How low can the lattice energy of rigid-ion CaMoO₄ be, over all crystal structures?

Ions are modelled as classical hard spheres with central point charges: Ca²⁺ of radius 1 Å, Mo⁶⁺ of radius 0.45 Å and O²⁻ of radius 1.4 Å. Two ions that don't overlap have the energy Z_i Z_j/r, with r in Å, so the unit is e²/(4πε₀ Å), about 14.4 eV. The radii only define a model, which needn't reproduce a real compound. Bound E₀, the infimum of the Ewald energy per formula unit over all periodic arrangements with the composition CaMoO₄, at any density and with any cell.

Bounds are rounded outwards (lower ones down, upper ones up), and the separate crystals' energies up. Gaps come from the printed bounds, as does the final percentage saved, which is rounded up.

Onsager spreads each charge over its ion's surface. By Newton's theorem no pair energy changes, and the total with the self-energies Z²/(2R) is a nonnegative field energy. So E₀ ≥ −(4/1 + 36/0.45 + 16/1.4)/2 ≈ −(4 + 80 + 11.4286)/2 ≥ −47.8. Shells of like sign may overlap, since that only lowers their repulsion. So the cations' shells can grow by δ if the anions' shrink by δ. The best δ solves 4/(1 + δ)² + 36/(0.45 + δ)² = 16/(1.4 − δ)², and δ = 0.67 gives E₀ ≥ −(4/1.67 + 36/1.12 + 16/0.73)/2 ≈ −(2.3952 + 32.1429 + 21.9178)/2 ≥ −28.23.

The contact distances are Ca–Ca 2, Ca–Mo 1.45, Ca–O 2.4, Mo–Mo 0.9, Mo–O 1.85, O–O 2.8, and the radius ratios are 0.71 and 0.32. Each structure type (or its antitype) below has its free parameters tuned within a range and is shrunk until ions touch. Only the nearest shells are listed.
type | O around Ca | O around Mo | touching, to 0.5% | volume (Å³) | E, at most
TlAlF₄ (c/a = 1.72) | 8 at 3.15, 8 at 3.94 | 6 at 1.98, 16 at 4.43 | O–O | 107 | −20.40
zircon (c/a = 0.97) | 4 at 2.41, 4 at 3.06 | 4 at 1.85, 4 at 3.66 | Ca–O, Mo–O | 106 | −20.18
The first is P4/mmm with a = 3.963 and c/a = 1.721, Ca at (1/2, 1/2, 1/2), Mo at (0, 0, 0), O at (0, 1/2, 0) and (0, 0, 0.29). Separate crystals, CaO (rock salt type, −2.912) + MoO₃ (ReO₃ type, −18.089), give −21.00, which is lower.
The TlAlF₄ type lies 7.83 above the better smearing bound. No shells overlap in it, so all of that is field energy.

More generally, replace each pair energy by a smooth h_ij(r) that is no larger beyond contact. If the matrix of Fourier transforms ĥ_ij(k) is positive semidefinite, the sum of h over all pairs and self-pairs is a sum of squares over k, so E₀ ≥ −[h_CaCa(0) + h_MoMo(0) + 4h_OO(0)]/2. A semidefinite program takes h_ij as a Gaussian-smoothed pair energy plus a polynomial in r² times a Gaussian, and interval arithmetic verifies it. Its dual is the relaxed optimum, a set of neighbour shells (uncertified, and counted only above 0.02 neighbours) that no crystal need have. Gaps are relative to the best lattice energy found.
method | O touching Ca | O touching Mo | h_CaCa(0), h_MoMo(0), h_OO(0) | lower bound | gap | seconds (per Gaussian width)
ionic radii | – | – | 4.000, 80.000, 2.857 | −47.8 | 128% | –
shifted radii | – | – | 2.395, 32.143, 5.479 | −28.23 | 34% | –
degree 3 | 0.070 | 7.86 | 1.908, 22.563, 5.543 | −23.33 | 11% | 0.4
degree 7 | 2.14 | 7.02 | 1.892, 22.897, 5.222 | −22.84 | 8.8% | 0.6
degree 15 | 2.22 | 6.93 | 1.881, 22.827, 5.219 | −22.80 | 8.6% | 1.2
degree 23 | 2.22 | 6.93 | 1.880, 22.827, 5.218 | −22.79 | 8.5% | 3.1
So −22.79 ≤ E₀ ≤ −21.00.

nearest shells | relaxed optimum | TlAlF₄ type
Ca around Ca | 6.52 at 5.65, 3.88 at 7.07 | 4 at 3.96, 4 at 5.61
Mo around Ca | 2.35 at 4.11, 0.87 at 6.48 | 8 at 4.41, 16 at 7.13
O around Ca | 2.22 at 2.40, 7.34 at 4.41 | 8 at 3.15, 8 at 3.94
Mo around Mo | 7.62 at 3.58, 6.86 at 4.45 | 4 at 3.96, 4 at 5.61
O around Mo | 6.93 at 1.85, 29 at 3.86 | 6 at 1.98, 16 at 4.43
O around O | 12.2 at 2.80, 13.6 at 4.28 | 6 at 2.80, 0.5 at 2.86
Without the hard cores between like charges, the bound falls to −25.33, and the optimum has O–O pairs at 1.95.

So forming CaMoO₄ from the separate crystals above can save at most 8.6% of their lattice energy.